Lowest energy at 4 flux quanta per cell in a hexagonal lattice with plane group p3

A spinless charge in the infinite plane has H = (−i∇ − A)² + V, with

V = 0.05 C₁ − 0.05 C₂ + 0.05 C₃
C₁ = sin x − sin y − sin(x − y)
C₂ = cos(2x − y) + cos(x − 2y) + cos(x + y)
C₃ = sin(2x − y) − sin(x − 2y) − sin(x + y)

The coordinates are the phases bᵢ·r of the cell's reciprocal basis, so ∇² = ∂x² + ∂x∂y + ∂y², with energies in units of ħ²b₁²/2m. Reciprocal vectors G = (h, j) have integer entries, and |G|² = h² + hj + j². Lengths are in units of 1/b₁. The field B = curl A is uniform, and B times the cell's area is 2π × 4. Bound the bottom E₀ of the spectrum.

Bounds are rounded outwards (lower ones down, upper ones up) unless marked ≈, and the factors exp(−X/2) and √(1 − exp(−X)) below are rounded up. Percentages come from the printed numbers.

The cell's area is 4π²/√0.75, so B ≈ 0.5513289, and without V the Landau levels are (2n + 1)B. Term by term V ≥ −(0.05×3 + 0.05×3 + 0.05×3) = −0.45, and subdividing the cell proves V ≥ v = −0.28. Hence E₀ ≥ B + v ≥ 0.2713. By the diamagnetic inequality, E₀ is also at least its value with no field, which plane waves put above −0.0066. To mix the two, let K = (−i∇ − A)² ≥ B and write H = 0.9K + (0.1K + V). The bracket is at least the bottom of −0.1∇² + V, which plane waves put above −0.0802. So E₀ ≥ 0.9B − 0.0802 ≥ 0.4159, better than either.

Let P project on the lowest Landau level. It turns a wave exp(iG·r) into exp(−X/2) times a unitary, with X = |G|²/2B. These are the waves of V and V²:

wave | G² | sum of coefficients' sizes ≤ | X | exp(−X/2) ≤
C₁ | 1 | 3 | 0.9069 | 0.636
C₂ | 3 | 3 | 2.721 | 0.257
C₃ | 3 | 3 | 2.721 | 0.257
C₄ = cos x + cos y + cos(x − y) | 1 | 3 | 0.907 | 0.636
C₅ = cos 2x + cos 2y + cos(2x − 2y) | 4 | 3 | 3.628 | 0.164
C₆ = sin 2x − sin 2y − sin(2x − 2y) | 4 | 3 | 3.628 | 0.164
C₇ = cos(3x − y) + cos(2x − 3y) + cos(x + 2y) | 7 | 3 | 6.35 | 0.042
C₈ = sin(3x − y) − sin(2x − 3y) − sin(x + 2y) | 7 | 3 | 6.35 | 0.042
C₉ = cos(3x − 2y) + cos(2x + y) + cos(x − 3y) | 7 | 3 | 6.35 | 0.042
C₁₀ = sin(3x − 2y) − sin(2x + y) − sin(x − 3y) | 7 | 3 | 6.35 | 0.042
C₁₁ = cos 3x + cos 3y + cos(3x − 3y) | 9 | 3 | 8.16 | 0.017
C₁₃ = sin(4x − 2y) − sin(2x − 4y) − sin(2x + 2y) | 12 | 3 | 10.9 | 0.005

So ‖PVP‖ ≤ 0.15×0.636 + 0.15×0.257 + 0.15×0.257 = 0.1725. Each wave leaks out of the level with amplitude √(1 − exp(−X)), so the squared coupling to higher levels is at most (0.15×0.773 + 0.15×0.967 + 0.15×0.967)² ≤ 0.1649. It's also at most ‖PV²P‖, and
V² = 0.01125 − 0.005 C₁ + 0.0025 C₂ + 0.005 C₃ − 0.0025 C₄ − 0.00125 C₅ + 0.005 C₆ − 0.0025 C₇ − 0.0025 C₈ + 0.0025 C₉ + 0.0025 C₁₀ + 0.005 C₁₁ − 0.0025 C₁₃
makes that at most 0.01125 + 0.015×0.636 + 0.0075×0.257 + 0.015×0.257 + 0.0075×0.636 + 0.00375×0.164 + 0.015×0.164 + 0.0075×0.042 + 0.0075×0.042 + 0.0075×0.042 + 0.0075×0.042 + 0.015×0.017 + 0.0075×0.005 ≤ 0.0360. The two blocks of H are at least B − 0.1725 ≥ 0.37882 and 3B + v ≥ 1.37398. The 2×2 matrix with that diagonal and squared coupling 0.036 gives E₀ ≥ 0.3438, which is no improvement. From above, the level's Gaussian state damps each wave by exp(−X). Centred at (4/3, 2/3)π, where C₁ ≈ −2.598, C₂ ≈ 3.000 and C₃ ≈ 0, it gives E₀ ≤ 0.4891.

The unitaries for (1, 0) and (0, 1) commute up to exp(±2πi × 1/4), so they reduce to 4×4 clock and shift matrices, times phases exp(iθ₁) and exp(iθ₂). Now let P keep N levels. At each θ, Ritz's method gives an upper bound. Any E < (2N + 1)B + v is a lower one if no eigenvalue falls below it on subtracting [PV²P − (PVP)²]/[(2N + 1)B + v − E] (Schur). The best state's energy is stationary in θ, so a grid of half-spacing δ misses it by at most ½Σ|V(G)|(|h| + |j|)²δ² ≈ 0.928δ², an allowance that the lower bounds include.

N | (2N + 1)B + v | E₀ ≥ | E₀ ≤ | width/(B − E₀) | allowance for θ | time
1 | 1.37 | 0.4648 | 0.4774 | 16% | 0.00020 | 0.5 s
2 | 2.48 | 0.4704 | 0.4746 | 5.3% | 2.2×10⁻⁵ | 0.6 s
4 | 4.68 | 0.47182 | 0.47232 | 0.63% | 2.2×10⁻⁵ | 0.6 s
8 | 9.09 | 0.471950 | 0.471978 | 0.035% | 2.2×10⁻⁵ | 0.8 s

So 0.471950 ≤ E₀ ≤ 0.471978, and the lattice lowers the energy by between 0.079350 and 0.079379. The lowest level's upper bound alone finds 93% of the proved 0.079350. At other fields:

flux quanta | B | E₀ | B − E₀
0 | 0 | [−0.0066, −0.0065] | [0.0065, 0.0066]
2 | 0.27566 | [0.2325, 0.2327] | [0.0429, 0.0432]
4 | 0.5513289 | [0.471950, 0.471978] | [0.079350, 0.079379]
8 | 1.10266 | [0.9734, 0.9736] | [0.1290, 0.1293]